H in a magnetic field of 2 and in a cavity of radius 3: a lower bound from the local energy, built term by term

An electron moves at distance r from a charge 1 fixed at the origin, and at distance ρ from the z axis. A magnetic field of strength 2 is parallel to z. In the symmetric gauge, and with spin left out, it adds 2²/8 times the squared distance from the axis. A hard wall confines it to r ≤ 3. E is the lowest level with angular momentum 0 about the z axis. In atomic units
  H = −∇²/2 + V, with V = ρ²/2 − 1/r.
A large variational calculation gives E ≈ −0.01175 (computed). The task is to prove a lower bound without a basis set.

The configurations are 0 ≤ ρ ≤ r ≤ 3. The lowest state is unique and has no nodes, so it is a function of r and ρ. With Δ = ∇²,
  |∇r|² = 1, |∇ρ|² = 1, ∇r·∇ρ = ρ/r, Δr = 2/r, Δρ = 1/ρ.

The local energy of φ = exp(−S) is
  W = Hφ/φ = V + ΔS/2 − |∇S|²/2.
For any state ψ of this form, integration by parts gives ⟨ψ|H − W|ψ⟩ = ∫|∇ψ − ψ∇φ/φ|²/2 ≥ 0, so E ≥ inf W (Barta's inequality). Here S must be finite inside the region. It may have cusps, but no kink across a surface, which would add a delta function to W. W is concave in the coefficients of S, so optimizing them is a convex problem with one constraint for each configuration, and only a few constraints are active. Adding a multiple of f to S changes W at the rate Δf/2 − ∇S·∇f. It can raise the best bound by at most its coefficient times the sum of these rates, weighted by the active constraints' Lagrange multipliers. Limits are for ε → 0⁺. Where W diverges, the constraint is that its leading coefficient is not negative, and the rates are those of that coefficient. The rates use the printed coefficients. Multipliers and optimized values are only computed. The multipliers add up to 1, apart from those where W diverges, and negligible ones are left out. “Proved” means that W ≥ the bound, with its denominators cleared, was verified rigorously for all configurations by Bernstein subdivision. Proved bounds are rounded down, and the gaps and their percentages come from the bounds and E as printed.

Start with S = αr + β ln(9 − r²), for which
  W = (α − 1)/r + ρ²/2 − 3β/(9 − r²) − 2βr²/(9 − r²)² − (α − 2βr/(9 − r²))²/2.
With β = −0.2 and α = 1, E ≥ −0.49 is proved, which leaves a gap of 0.48 to the computed E.
At the optimum, the active constraints are:
  (1) r = 1.9, ρ = 0 (along the axis): multiplier 1
  (2) r = ε, ρ = 0 (at the origin, along the axis): εW → α − 1, multiplier 0.61
Constraint (1) lies on ρ = 0, where
  W = (α − 1)/r − 3β/(9 − r²) − 2βr²/(9 − r²)² − (α − 2βr/(9 − r²))²/2.

Each new term comes from a scan of simple ones, with constants sized from the variational wave function. Every candidate in turn is added, with all the coefficients roughly optimized, and one is picked by how much of the gap it closes, with a penalty for a long Δf. The other candidates shown are sampled afterwards, favouring those that gain, but leaving out any that beat it or nearly tie. Pairs of the candidates shown are tried too, though some may be skipped. A pair is kept only if it looks clearly better than those tried that include the term picked and have no tiny coefficient. The search also tries dropping a term that it added earlier, or changing any constant in it. These tries are reported only when they are adopted.

Round 1. About 70 candidates are tried for a term γf, including these:
  f = r²/(3 + r), Δf = 6/(3 + r) − 6r/(3 + r)² + 2r²/(3 + r)³.
  f = ρ²/(2 + ρ), Δf = 4/(2 + ρ) − 5ρ/(2 + ρ)² + 2ρ²/(2 + ρ)³.
  f = rρ²/(0.3 + r), Δf = 4r/(0.3 + r) + 6ρ²/(r(0.3 + r)) − 8ρ²/(0.3 + r)² + 2rρ²/(0.3 + r)³.
  f = ρ²/(1 + r)², Δf = 4/(1 + r)² − 12ρ²/(r(1 + r)³) + 6ρ²/(1 + r)⁴.
  f = ρ²/(3 + r)², Δf = 4/(3 + r)² − 12ρ²/(r(3 + r)³) + 6ρ²/(3 + r)⁴.
With all the coefficients optimized again:
  f | rates at (1), (2) | weighted sum | best γ | bound
  r²/(3 + r) | −0.31, 0 | −0.31 | −0.33 | −0.44
  ρ²/(2 + ρ) | 1, 0 | 1 | 0.59 | −0.16
  rρ²/(0.3 + r) | 1.7, 0 | 1.7 | 0.27 | −0.05
  ρ²/(1 + r)² | 0.24, 0 | 0.24 | 0.52 | −0.39
  ρ²/(3 + r)² | 0.083, 0 | 0.083 | 3.2 | −0.27
Keep rρ²/(0.3 + r), so that S = αr + β ln(9 − r²) + γrρ²/(0.3 + r).
With γ = 0.274, β = −0.43 and α = 1.026, E ≥ −0.056 is proved, which leaves a gap of 0.044.
At the optimum, the active constraints are:
  (1) r = 1.01, ρ = 1.01 (perpendicular to the axis): multiplier 0.60991
  (2) r = 2.1, ρ = 0 (along the axis): multiplier 0.22
  (3) r = 0.22, ρ = 0 (along the axis): multiplier 0.17
  (4) r = 2.7, ρ = 2.7 (perpendicular to the axis): multiplier 0.00009
Constraint (1) lies on r = ρ, where
  W = (α − 1)/ρ + ρ²/2 + 5γρ/(0.3 + ρ) − 4γρ²/(0.3 + ρ)² + γρ³/(0.3 + ρ)³ − 3β/(9 − ρ²) − 2βρ²/(9 − ρ²)² − (α + 3γρ²/(0.3 + ρ) − γρ³/(0.3 + ρ)² − 2βρ/(9 − ρ²))²/2.

Round 2. About 70 candidates are tried for a term δf, including these:
  f = ρ³/(1 + r)², Δf = 9ρ/(1 + r)² − 16ρ³/(r(1 + r)³) + 6ρ³/(1 + r)⁴.
  f = ln(0.2 + ρ²), Δf = 20/(1 + 5ρ²)².
  f = ln(0.5 + ρ), Δf = 2/(ρ(1 + 2ρ)²). It makes εW → δ at r = 2, ρ = ε, so δ ≥ 0.
  f = ρ⁴, Δf = 16ρ².
  f = ρ²/(0.3 + r)², Δf = 4/(0.3 + r)² − 12ρ²/(r(0.3 + r)³) + 6ρ²/(0.3 + r)⁴.
  f = r³, Δf = 12r.
With all the coefficients optimized again:
  f | rates at (1), (2), (3), (4) | weighted sum | best δ | bound
  ρ³/(1 + r)² | −0.50, 0, 0, −3.1 | −0.31 | −0.052 | −0.042
  ln(0.2 + ρ²) | −2.4, 10, 10, −2.7 | 2.4 | 0.0031 | −0.052
  ln(0.5 + ρ) | −0.96, +∞, +∞, −1.2 | +∞ | 0.0087 | −0.046
  ρ⁴ | 1.5, 0, 0, −240 | 0.89 | no gain (meaning under about 1% of what is left to gain)
  ρ²/(0.3 + r)² | −0.93, 0.35, 7.4, −0.33 | 0.77 | 0.010 | −0.050
  r³ | 1.1, −6.2, 1.2, −67 | −0.50 | −0.0052 | −0.054
Keep ρ³/(1 + r)², so that S = αr + β ln(9 − r²) + γrρ²/(0.3 + r) + δρ³/(1 + r)².
With δ = −0.05, γ = 0.284, β = −0.42 and α = 1.03, E ≥ −0.043 is proved, which leaves a gap of 0.031.
At the optimum, the active constraints are:
  (1) r = 0.95, ρ = 0.79 (at 56° to the axis): multiplier 0.8
  (2) r = 0.25, ρ = 0.04 (at 9° to the axis): multiplier 0.14
  (3) r = 2.1, ρ = 0.3 (at 8° to the axis): multiplier 0.04
  (4) r = 2.7, ρ = 2.7 (perpendicular to the axis): multiplier 0.02

Round 3. About 70 candidates are tried for a term ηf, including these:
  f = rρ²/(1 + r²), Δf = 4r/(1 + r²) + 6ρ²/(r(1 + r²)) − 18rρ²/(1 + r²)² + 8r³ρ²/(1 + r²)³.
  f = ρ²/(r(0.3 + r)), Δf = 4/(r(0.3 + r)) − 4ρ²/(r³(0.3 + r)) − 4ρ²/(r²(0.3 + r)²) + 2ρ²/(r(0.3 + r)³).
  f = ρ²/r, Δf = 4/r − 4ρ²/r³.
  f = ρ⁴/r², Δf = 16ρ²/r² − 14ρ⁴/r⁴.
  f = ρ⁶, Δf = 36ρ⁴.
One more from the sample is left out, because its weighted sum of rates is unreliable.
With all the coefficients optimized again:
  f | rates at (1), (2), (3), (4) | weighted sum | best η | bound
  rρ²/(1 + r²) | −0.17, 0.48, 0.70, −4.1 | −0.12 | −0.038 | −0.0393
  ρ²/(r(0.3 + r)) | −0.35, 14, 0.37, −0.25 | 1.7 | 0.0036 | −0.0372
  ρ²/r | −0.50, 7.8, 0.86, −3.8 | 0.65 | 0.0077 | −0.0388
  ρ⁴/r² | 0.67, 0.20, 0.15, −19 | 0.19 | 0.0068 | −0.0404
  ρ⁶ | 4.6, 0.000046, 0.14, −2300 | −42 | −0.00014 | −0.0391
Some of their pairs, including the one that looked best, as ηf + ζg:
  f | g | best η, ζ | bound
  rρ²/(1 + r²) | ρ⁶ | −0.073, −0.00042 | −0.0302
  ρ²/r | ρ⁴/r² | 0.0067, 0.0065 | −0.0381
  ρ²/(r(0.3 + r)) | ρ⁶ | 0.0029, −0.00018 | −0.0333
  ρ²/(r(0.3 + r)) | ρ⁴/r² | 0.0038, 0.0049 | −0.0366
Keep rρ²/(1 + r²) and ρ⁶, so that S = αr + β ln(9 − r²) + γrρ²/(0.3 + r) + δρ³/(1 + r)² + ηrρ²/(1 + r²) + ζρ⁶.
With ζ = −0.0004, η = −0.07, δ = −0.03, γ = 0.326, β = −0.409 and α = 1.032, E ≥ −0.0307 is proved, which leaves a gap of 0.019.
At the optimum, the active constraints are:
  (1) r = 0.75, ρ = 0.46 (at 38° to the axis): multiplier 0.48
  (2) r = 1.03, ρ = 1.03 (perpendicular to the axis): multiplier 0.29
  (3) r = 0.35, ρ = 0.05 (at 8° to the axis): multiplier 0.16
  (4) r = 2.46, ρ = 1.75 (at 45° to the axis): multiplier 0.07

Round 4. About 70 candidates are tried for a term κf, including these:
  f = ρ⁴/(r³(0.3 + r)), Δf = 16ρ²/(r³(0.3 + r)) − 18ρ⁴/(r⁵(0.3 + r)) − 4ρ⁴/(r⁴(0.3 + r)²) + 2ρ⁴/(r³(0.3 + r)³).
  f = ρ⁴/(0.3 + r)², Δf = 16ρ²/(0.3 + r)² − 20ρ⁴/(r(0.3 + r)³) + 6ρ⁴/(0.3 + r)⁴.
  f = ln(2 + ρ²), Δf = 8/(2 + ρ²)².
  f = ρ²/(r(0.3 + r)).
  f = ρ²/r.
With all the coefficients optimized again:
  f | rates at (1), (2), (3), (4) | weighted sum | best κ | bound
  ρ⁴/(r³(0.3 + r)) | 1.9, −1.7, 0.70, −0.029 | 0.53 | 0.0020 | −0.0295
  ρ⁴/(0.3 + r)² | 0.920, −1.23, 0.0466, −1.99 | −0.047 | no gain
  ln(2 + ρ²) | 0.46, −0.67, 0.99, −1.3 | 0.094 | 0.012 | −0.0296
  ρ²/(r(0.3 + r)) | 0.89, −0.97, 8.5, −0.20 | 1.5 | 0.0037 | −0.0272
  ρ²/r | 1.1, −1.6, 5.6, −1.4 | 0.86 | 0.0036 | −0.0286
Keep ρ²/(r(0.3 + r)), so that S = αr + β ln(9 − r²) + γrρ²/(0.3 + r) + δρ³/(1 + r)² + ηrρ²/(1 + r²) + ζρ⁶ + κρ²/(r(0.3 + r)).
With κ = 0.0037, ζ = −0.0005, η = −0.06, δ = −0.03, γ = 0.318, β = −0.448 and α = 1.013, E ≥ −0.0274 is proved, which leaves a gap of 0.016.
At the optimum, the active constraints are:
  (1) r = 0.77, ρ = 0.7 (at 65° to the axis): multiplier 0.797
  (2) r = 0.33, ρ = 0.12 (at 21° to the axis): multiplier 0.1
  (3) r = 2.47, ρ = 1.72 (at 44° to the axis): multiplier 0.08
  (4) r = 0.84, ρ = 0.84 (perpendicular to the axis): multiplier 0.02
  (5) r = 0.1, ρ = 0.1 (perpendicular to the axis): multiplier 0.003

Round 5. Try other constants in the term rρ²/(1 + r²), written as rρ²/(k + r²):
  k = 0.2: −0.0284
  k = 0.5: −0.0243
  k = 3: −0.0330
  k = 5: −0.0286
Keep k = 0.5, so that S = αr + β ln(9 − r²) + γrρ²/(0.3 + r) + δρ³/(1 + r)² + ηrρ²/(0.5 + r²) + ζρ⁶ + κρ²/(r(0.3 + r)).
With κ = 0.008, ζ = −0.0003, η = −0.045, δ = −0.03, γ = 0.312, β = −0.43 and α = 1.023, E ≥ −0.0248 is proved, which leaves a gap of 0.013.
At the optimum, the active constraints are:
  (1) r = 0.65, ρ = 0.4 (at 38° to the axis): multiplier 0.55
  (2) r = 1.13, ρ = 1.13 (perpendicular to the axis): multiplier 0.32
  (3) r = 2.04, ρ = 0.33 (at 9° to the axis): multiplier 0.05
  (4) r = 0.17, ρ = 0.17 (perpendicular to the axis): multiplier 0.04
  (5) r = 2.5, ρ = 1.84 (at 47° to the axis): multiplier 0.04

Round 6. About 60 candidates are tried for a term νf, including these:
  f = r²ρ²/(0.3 + r²), Δf = 4r²/(0.3 + r²) + 14ρ²/(0.3 + r²) − 22r²ρ²/(0.3 + r²)² + 8r⁴ρ²/(0.3 + r²)³.
  f = ln(0.2 + ρ²).
  f = r²/(3 + r).
  f = ln(2 + ρ²).
  f = ρ⁴/r³, Δf = 16ρ²/r³ − 18ρ⁴/r⁵.
  f = ln(2 + r² − ρ²), Δf = 2/(2 + r² − ρ²) − 4r²/(2 + r² − ρ²)² + 4ρ²/(2 + r² − ρ²)².
With all the coefficients optimized again:
  f | rates at (1), (2), (3), (4), (5) | weighted sum | best ν | bound
  r²ρ²/(0.3 + r²) | 1.07, −1.49, 1.62, 0.646, −6.33 | −0.035 | −0.0092 | −0.0241
  ln(0.2 + ρ²) | 1.2, −2.4, 3.4, 6.0, −2.3 | 0.21 | 0.0014 | −0.0242
  r²/(3 + r) | 0.30, −0.26, −0.53, 0.78, −1.4 | 0.031 | 0.023 | −0.0240
  ln(2 + ρ²) | 0.55, −0.80, 0.78, 0.79, −1.4 | 0.061 | 0.034 | −0.0233
  ρ⁴/r³ | 2.4, −2.6, 0.096, −7.0, −0.73 | 0.18 | no gain
  ln(2 + r² − ρ²) | −0.053, 0.5, −0.97, 0.5, −0.92 | 0.066 | 0.0076 | −0.0241
Some of their pairs, including the one that looked best, as νf + τg:
  f | g | best ν, τ | bound
  ln(0.2 + ρ²) | r²/(3 + r) | 0.0026, 0.024 | −0.0238
  r²ρ²/(0.3 + r²) | r²/(3 + r) | −0.044, 0.061 | −0.0227
  ln(2 + ρ²) | ln(2 + r² − ρ²) | 0.036, 0.0090 | −0.0226
  r²ρ²/(0.3 + r²) | ln(2 + r² − ρ²) | −0.070, 0.036 | −0.0216
Keep r²ρ²/(0.3 + r²) and ln(2 + r² − ρ²), so that S = αr + β ln(9 − r²) + γrρ²/(0.3 + r) + δρ³/(1 + r)² + ηrρ²/(0.5 + r²) + ζρ⁶ + κρ²/(r(0.3 + r)) + νr²ρ²/(0.3 + r²) + τ ln(2 + r² − ρ²).
With τ = 0.036, ν = −0.07, κ = 0.003, ζ = −0.0003, η = −0.044, δ = −0.005, γ = 0.397, β = −0.383 and α = 1.0091, E ≥ −0.0218 is proved, which leaves a gap of 0.010.

So far, S = 1.0091r − 0.383 ln(9 − r²) + 0.397rρ²/(0.3 + r) − 0.005ρ³/(1 + r)² − 0.044rρ²/(0.5 + r²) − 0.0003ρ⁶ + 0.003ρ²/(r(0.3 + r)) − 0.07r²ρ²/(0.3 + r²) + 0.036 ln(2 + r² − ρ²)
gives E ≥ −0.0218. The gap is 2.1% of the first one. Optimized, all the terms give −0.0216, and leaving out one that was added earlier would give:
  without rρ²/(0.3 + r): −0.050
  without ρ³/(1 + r)²: −0.0218
  without rρ²/(0.5 + r²): −0.033
  without ρ⁶: −0.0270
  without ρ²/(r(0.3 + r)): −0.0243
  without r²ρ²/(0.3 + r²): −0.0241

The search went further. Those steps are left out, as each gained little or was not proved, but they did lead to a better bound. The best one proved is E ≥ −0.0213, which leaves a gap of 0.0096, and comes from
  S = 1.004r − 0.38 ln(9 − r²) + 0.3516rρ²/(0.3 + r) − 0.043rρ²/(0.5 + r²) − 0.0002ρ⁶ + 0.0011ρ²/(r(0.3 + r)) − 0.03r²ρ²/(0.3 + r²) + 0.04 ln(2 + r² − ρ²) + 0.01ρ²/(0.3 + r)².